Conserved strings in a compass model on two triangles that share a side

Each site has a spin ½ with Pauli matrices X, Y, Z, and a string is a product of these. Find the lowest eigenvalue E₀, and the next, of
  (a) H = X₁X₂ + Z₁Z₃ + 3Y₂Y₃ + Z₂Z₄ + X₃X₄
  (b) H = −3Z₁Z₂ − 3X₁X₃ + Y₂Y₃ − 3X₂X₄ − 3Z₃Z₄
  (c) H = −Z₁Z₂ − 2X₁X₃ − 2Y₂Y₃ − 2X₂X₄ − 3Z₃Z₄

Lower bounds are rounded down. Percentages come from the rounded numbers as printed.

(a) A sum Σ aP of mutually anticommuting strings squares to Σ a², so it is at least −√(Σ a²). Splitting the terms into such groups,
  X₁X₂ + Z₁Z₃ ≥ −√(1 + 1) = −√2
  3Y₂Y₃ + X₃X₄ + Z₂Z₄ ≥ −√(9 + 1 + 1) = −√11
and E₀ ≥ −√2 − √11 ≥ −4.7309.

The independent strings q₁ = X₁X₂X₃X₄ and q₂ = Z₁Z₂Z₃Z₄ commute with each other and with every term, so each can be set to ±1. Since X₃X₄ = q₁·X₁X₂, Z₂Z₄ = q₂·Z₁Z₃,
  H = (1 + q₁)X₁X₂ + (1 + q₂)Z₁Z₃ + 3Y₂Y₃.
Here X₁X₂, Z₁Z₃ and Y₂Y₃ anticommute. In a sector their sum is traceless, and gives a square root with either sign.

Each row is a sector. Its lowest level is the constant, if any, minus the length of each vector of coefficients.
q₁ q₂ | coefficients of X₁X₂, Z₁Z₃, Y₂Y₃ | lowest level
+ + | (2, 2, 3) | −√17 ≈ −4.123
+ − | (2, 0, 3) | −√13 ≈ −3.606
− + | (0, 2, 3) | −√13 ≈ −3.606
− − | (0, 0, 3) | −3

Each choice of the q's and of the roots' signs holds two states. So E₀ = −√17 ≈ −4.1231, with two states. The next level is −√13, and the gap is −√13 + √17 ≈ 0.5176. The first bound was 15% too low.

(b) Grouping the terms,
  −3Z₁Z₂ − 3X₁X₃ ≥ −√(9 + 9) = −3√2
  Y₂Y₃ − 3X₂X₄ − 3Z₃Z₄ ≥ −√(1 + 9 + 9) = −√19
and E₀ ≥ −3√2 − √19 ≥ −8.6016.

Since Z₃Z₄ = q₂·Z₁Z₂, X₂X₄ = q₁·X₁X₃,
  H = (−3 − 3q₂)Z₁Z₂ + (−3 − 3q₁)X₁X₃ + Y₂Y₃.
Here Z₁Z₂, X₁X₃ and Y₂Y₃ anticommute. In a sector their sum is traceless, and gives a square root with either sign.

q₁ q₂ | coefficients of Z₁Z₂, X₁X₃, Y₂Y₃ | lowest level
+ + | (−6, −6, 1) | −√73 ≈ −8.544
+ − | (0, −6, 1) | −√37 ≈ −6.083
− + | (−6, 0, 1) | −√37 ≈ −6.083
− − | (0, 0, 1) | −1

Each choice of the q's and of the roots' signs holds two states. So E₀ = −√73 ≈ −8.5440, with two states. The next level is −√37, and the gap is −√37 + √73 ≈ 2.4612. The first bound was 0.67% too low.

(c) Grouping the terms,
  −Z₁Z₂ − 2X₁X₃ ≥ −√(1 + 4) = −√5
  −2Y₂Y₃ − 2X₂X₄ − 3Z₃Z₄ ≥ −√(4 + 4 + 9) = −√17
and E₀ ≥ −√5 − √17 ≥ −6.3592.

As before,
  H = (−1 − 3q₂)Z₁Z₂ + (−2 − 2q₁)X₁X₃ − 2Y₂Y₃.

q₁ q₂ | coefficients of Z₁Z₂, X₁X₃, Y₂Y₃ | lowest level
+ + | (−4, −4, −2) | −6
+ − | (2, −4, −2) | −2√6 ≈ −4.899
− + | (−4, 0, −2) | −2√5 ≈ −4.472
− − | (2, 0, −2) | −2√2 ≈ −2.828

Each choice of the q's and of the roots' signs holds two states. So E₀ = −6, with two states. The next level is −2√6, and the gap is 6 − 2√6 ≈ 1.1010. The first bound was 6.0% too low.